The two lowest D levels of three bosons on a centre of charge 4, by Lehmann's method

Three identical spinless bosons of unit mass and charge −1 move around a fixed charge Z = 4. In the continuum and in atomic units, H = Σᵢ(pᵢ²/2 − 4/rᵢ) + Σᵢ<ⱼ 1/rᵢⱼ. The sector D has L = 2 and even parity, with multiplets at E₁ ≤ E₂ ≤ …. Enclose E₁ and E₂.

Bounds and ranges are rounded outwards (lower ends down, upper ends up), with c and η rounded up. Gaps and the last table's ranges come from the printed numbers.

For a large nuclear charge Z, first-order perturbation theory gives:
order as Z → ∞ | configuration | energy | at Z = 4
1 | 1s²3d | −(19/18)Z² + 0.8475Z | −13.50
2 | 1s²4d | −(33/32)Z² + 0.7502Z | −13.50
3 | 1s²5d | −(51/50)Z² + 0.7051Z | −13.50

Lehmann's method needs a proved count of the D levels below some ρ. Bazley's inequality 1/r₁₂ ≥ P(P r₁₂ P)⁻¹P gives solvable Hamiltonians below H, where P projects on pairs from a set of hydrogenic and compact Slater-type orbitals. All omitted orbitals of each l are lowered to the first of them (marked ≥) and feel no repulsion, so the lowest state that uses one is infinitely degenerate, and caps every bound.
orbitals | states | cap (core + omitted orbitals) | E₁ ≥ | E₂ ≥ | E₃ ≥
no repulsion | – | – | −16.889 | −16.5 | −16.32
1s, 3d–5d | 35 | S + ≥6d at −14.395 | −14.397 | −14.395 | −14.395
1s, 3d–9d + 9 compact | 1198 | S + ≥10d at −13.784 | −13.929 | −13.830 | −13.784
1s, 3d–9d + 14 compact | 2156 | S + ≥10d at −13.770 | −13.915 | −13.816 | −13.770
1s, 3d–9d + 25 compact | 6777 | S + ≥10d at −13.759 | −13.904 | −13.805 | −13.759
1s, 3d–9d, 4f + 25 compact | 7480 | S + ≥10d at −13.759 | −13.903 | −13.805 | −13.759

From above, 450 Gaussians exp(−Σ aᵢⱼ rᵢ·rⱼ) times (uₓ + iu_y)(vₓ + iv_y), with u and v linear in the rᵢ, projected on D, give E₁ ≤ −13.877947 and E₂ ≤ −13.78063. E₁ and E₂ are at least 0.072 apart; E₂ and E₃ are at least 0.021 apart. So exactly two levels lie below ρ = −13.759.

If (H − x)(H − ρ)/(H + c) is negative on a j-dimensional trial space, with H + c > 0, at least j levels lie between x and ρ. For normalized Ritz vectors ψᵢ with values Uᵢ, the inverse is needed only on Rᵢ = (H − Uᵢ)ψᵢ, and only from above (Goerisch). Split H into kinetic and potential energy, T + V. In this sector H ≥ −13.903, so a dilation gives 0.91T + V ≥ −13.903/0.91. Hence H + c ≥ 0.09(T + 4) for c = 15.64 ≥ 0.09 × 4 + 13.903/0.91. Heat kernels then give a matrix η ≥ ⟨Rᵢ,(T + 4)⁻¹Rⱼ⟩. As (ρ + c)/0.09 ≤ 20.9, level i loses about 20.9ηᵢᵢ/(ρ − Uᵢ) while that is well below the spacings. Otherwise a higher vector's loss can drag down the levels beneath it. The proved bounds solve the whole 2×2 problem, in ball arithmetic.
10 Gaussians (1.2 s): U = −13.834, −13.742. The last isn't below ρ, so this count gives no lower bound.
30 Gaussians (3.2 s):
  U₁ = −13.873, ‖R₁‖² = 20.2, η₁₁ = 0.00354, proved E₁ ≥ −15.06
  U₂ = −13.7768, ‖R₂‖² = 20.2, η₂₂ = 0.00345, proved E₂ ≥ −14.332
80 Gaussians (8.6 s):
  U₁ = −13.877, ‖R₁‖² = 7.17, η₁₁ = 2.12×10⁻⁴, proved E₁ ≥ −13.981
  U₂ = −13.7803, ‖R₂‖² = 6.85, η₂₂ = 2.14×10⁻⁴, proved E₂ ≥ −13.901
200 Gaussians (34 s):
  U₁ = −13.87794, ‖R₁‖² = 1.62, loss ≈ 20.9 × 7.70×10⁻⁶/0.119 = 0.0014, proved E₁ ≥ −13.87932
  U₂ = −13.78062, ‖R₂‖² = 1.52, loss ≈ 20.9 × 9.32×10⁻⁶/0.0216 = 0.0090, proved E₂ ≥ −13.78957
450 Gaussians (130 s):
  U₁ = −13.877947, ‖R₁‖² = 0.473, loss ≈ 20.9 × 1.57×10⁻⁶/0.119 = 2.8×10⁻⁴, proved E₁ ≥ −13.878224
  U₂ = −13.78063, ‖R₂‖² = 0.394, loss ≈ 20.9 × 2.13×10⁻⁶/0.0216 = 0.0021, proved E₂ ≥ −13.78268

Lower bounds with 450 Gaussians, and gaps relative to binding energies of about 0.222 and 0.125:
method | E₁ | E₂
comparison Hamiltonian | −13.903 (11%) | −13.805 (19%)
Lehmann without the weight 1/(H + c) | −32.2 (8300%) | −17.71 (3100%)
one vector, ρ = the next comparison level | −13.878387 (0.20%) | −13.78269 (1.6%)
one vector, ρ = the bound just proved for the level above | −13.878287 (0.15%) | −13.78269 (1.6%)
both vectors together | −13.878224 (0.12%) | −13.78268 (1.6%)
For E₁, moving ρ from −13.805 to −13.759 by including the higher vector narrows the gap by a factor of 1.6.

The D continuum starts at the lowest S level of two bosons, which a separate calculation puts in [−13.65557, −13.65556]. The best enclosures follow, with each binding energy also written as 2/ν². The last two columns are the trial states', and uncertified.
i | Eᵢ | Eᵢ − E₁ | binding | ν | ⟨Σrᵢ⟩ | repulsion
1 | [−13.878224, −13.877947] | 0 | [0.22237, 0.22267] | [2.9969, 2.9991] | 6.07 | 2.635
2 | [−13.78268, −13.78063] | [0.0952, 0.0976] | [0.1250, 0.1272] | [3.965, 4.000] | 11.3 | 2.441